Cutting a 12-site piece of the triangular lattice into fragments: lower bounds in the attractive Hubbard model

The sites, with one orbital each, lie on a triangular grid:

 1   2   3
       4   5   6
     7   8   9  10  11
                  12

The 19 nearest-neighbour bonds are 1–2–3–4–5–6, 7–8–9–10–11–12, 2–4, 3–5, 4–7, 4–8, 5–8, 5–9, 6–9, 6–10 and 10–12. The Hamiltonian is H = −t Σ hᵢⱼ + Σ εᵢnᵢ + U Σ nᵢ↑nᵢ↓, where hᵢⱼ = Σσ (c†ᵢσ cⱼσ + h.c.) hops along a bond. Here t = 1 and U = −6, so energies are in units of t. The site energy εᵢ is −1 on site 10, and 0 elsewhere.

We bound E₀, the lowest energy of this finite lattice model with 12 electrons, using interacting pieces of at most six sites.

Bounds are rounded outwards (lower ones down, upper ones up, after a tiny safety margin that can shift even round values). Gaps and percentages come from the printed numbers.

From above, the best determinant found gives −42.664 and a Lanczos vector of spin 0 over 853,776 determinants gives E₀ ≤ −44.362, with a hopping energy of −11.5. For a lower bound, put xᵢ = nᵢ − 1 and qᵢ = xᵢ²/2. Since Σxᵢ = 0, the on-site terms equal −6Σqᵢ − x₁₀ − 1, and any multiple μΣxᵢ can be subtracted. If H is cut into pieces, E₀ is at least the sum of their lowest eigenvalues, each taken over all electron numbers N and spins S (Anderson's bound).

Start with the bonds. Each term is shared equally among those of the 19 pieces that contain it. Here μ = 0, which leaves a constant of −1. Like pieces share a row.

piece | how many | N, S | energy ≥
−h₁₂ − 6q₁ − 2q₂ | 1 | 2, 0 | −4.829
−h₂₃ − 2(q₂ + q₃) | 1 | 2, 0 | −3.237
−h₂₄ − 2q₂ − 1.2q₄ | 4 | 2, 0 | −2.955
−h₄₅ − 1.2(q₄ + q₅) | 1 | 2, 0 | −2.689
−h₄₇ − 1.2q₄ − 3q₇ | 1 | 2, 0 | −3.309
−h₄₈ − 1.2q₄ − 1.5q₈ | 3 | 2, 0 | −2.786
−h₆₉ − 2q₆ − (3/2)q₉ | 1 | 2, 0 | −3.059
−h₆,₁₀ − 2q₆ − (3/2)q₁₀ − (1/4)x₁₀ | 1 | 2, 0 | −3.091
−h₇₈ − 3q₇ − (3/2)q₈ | 1 | 2, 0 | −3.420
−h₈₉ − (3/2)(q₈ + q₉) | 1 | 2, 0 | −2.887
−h₉,₁₀ − (3/2)(q₉ + q₁₀) − (1/4)x₁₀ | 1 | 2, 0 | −2.916
−h₁₀,₁₁ − (3/2)q₁₀ − 3q₁₁ − (1/4)x₁₀ | 2 | 2, 0 | −3.459
−h₁₁,₁₂ − 3(q₁₁ + q₁₂) | 1 | 2, 0 | −4.001

So E₀ ≥ −1 − 4.829 − 3.237 − 4×2.955 − 2.689 − 3.309 − 3×2.786 − 3.059 − 3.091 − 3.420 − 2.887 − 2.916 − 2×3.459 − 4.001 = −61.534. The pieces' ground states disagree: ⟨q₂⟩ is 0.343 in {2, 4} but 0.427 in {1, 2} (the symmetry-averaged trial state has 0.420). Moving a little of a term to the piece where it contributes the higher energy raises the sum.

The next table tunes the shares, then adds a free-electron piece that spans the whole graph (its minimum is −Σ|one-electron levels|), and then lets overlapping pieces trade terms Sᵢ·Sⱼ, xᵢxⱼ and longer hops that cancel in the sum. Each entry has its own tuned μ. A piece that lies inside a larger one is dropped. A linking piece is a bond that those rings miss, with its neighbours if that makes at most six.

pieces | how many | sites in each | equal | tuned | free piece | trades | gap/hopping energy | seconds
bonds | 19 | 2 | −61.52 | −61.05 | −51.46 | −51.46 | 62% | 2.7
stars (a site and its neighbours) | 6 | 4–6 | −46.65 | −45.22 | −45.22 | −45.09 | 6.3% | 14
connected triples | 34 | 3 | −52.97 | −49.03 | −48.27 | −48.11 | 33% | 12
connected sets of four | 59 | 4 | −51.58 | −46.50 | −46.50 | −46.31 | 17% | 110
fused triangles (joined in pairs where they share a bond) with linking pieces | 8 | 3–4 | −47.95 | −46.63 | −46.63 | −46.51 | 19% | 1.9

For the stars, the three steps remove 63%, 0% and 6% of the equal shares' gap.

Here is a whole certificate on the stars, with the shares from the column “tuned” rounded. Here μ = 0.2, which leaves a constant of −1. A piece's slack is its mean in the trial state less its bound.

piece | copies | N, S | energy ≥ | slack
−h₁₂ − 0.36h₂₃ − 0.3h₂₄ + 0.03h₃₄ − 6q₁ − 4.1q₂ − 0.02q₃ + 0.01q₄ − 0.2x₁ − 0.16x₂ + 0.03(x₃ + x₄) | 1 | 4, 0 | −5.914 | 0.064
−0.64h₂₃ − 0.7h₂₄ − 0.98h₃₄ − 0.52h₃₅ − 0.56(h₄₅ + h₄₈) − 0.76h₄₇ − 0.16h₅₈ − 0.41h₇₈ − 1.9q₂ − 5.53q₃ − 6.12q₄ + 0.05q₅ − 3.32q₇ − 1.17q₈ − 0.04x₂ − 0.24x₃ − 0.18x₄ − 0.1x₇ − 0.09x₈ | 1 | 4, 0 | −11.081 | 0.223
−0.05h₃₄ − 0.48h₃₅ − 0.39h₄₅ − 0.17h₄₈ − 0.62h₅₆ − 0.56h₅₈ − 0.65h₅₉ − 0.28h₆₉ − 0.38h₈₉ − 0.45q₃ + 0.14q₄ − 5.47q₅ − 1.48q₆ − 1.43q₈ − 2.02q₉ + 0.01(x₃ + x₄) − 0.17x₅ + 0.04x₆ − 0.05x₈ − 0.03x₉ | 1 | 5, 1/2 | −6.813 | 0.253
−0.05h₄₅ − 0.24h₄₇ − 0.27h₄₈ − 0.21h₅₈ − 0.01h₅₉ − 0.59h₇₈ − 0.3h₈₉ − 0.03q₄ + 0.03q₅ − 2.68q₇ − 3.48q₈ − 0.18q₉ − 0.06x₄ − 0.01x₅ − 0.1x₇ − 0.08x₈ + 0.04x₉ | 1 | 6, 0 | −3.883 | 0.089
−0.38h₅₆ − 0.07h₅₈ − 0.34h₅₉ − 0.58h₆₉ − 0.45h₆,₁₀ − 0.32h₈₉ − 0.48h₉,₁₀ − 0.61q₅ − 4.01q₆ + 0.08q₈ − 3.9q₉ − 1.01q₁₀ − 0.02x₅ − 0.12x₆ + 0.02x₈ − 0.1x₉ − 0.19x₁₀ | 1 | 4, 0 | −5.799 | 0.165
−0.14h₆₉ − 0.55h₆,₁₀ − 0.52h₉,₁₀ − (h₁₀,₁₁ + h₁₀,₁₂ + h₁₁,₁₂) − 0.51q₆ + 0.1q₉ − 4.99q₁₀ − 6(q₁₁ + q₁₂) − 0.12x₆ − 0.11x₉ − 1.01x₁₀ − 0.2(x₁₁ + x₁₂) | 1 | 4, 0 | −10.745 | 0.078

So E₀ ≥ −1 − 5.914 − 11.081 − 6.813 − 3.883 − 5.799 − 10.745 = −45.235. The slacks add up to 0.872, which is this certificate's gap up to rounding, and 29% of that lies in the piece on {3, 4, 5, 6, 8, 9}. The best entry in the table of all the cuts gives −45.09 ≤ E₀ ≤ −44.362.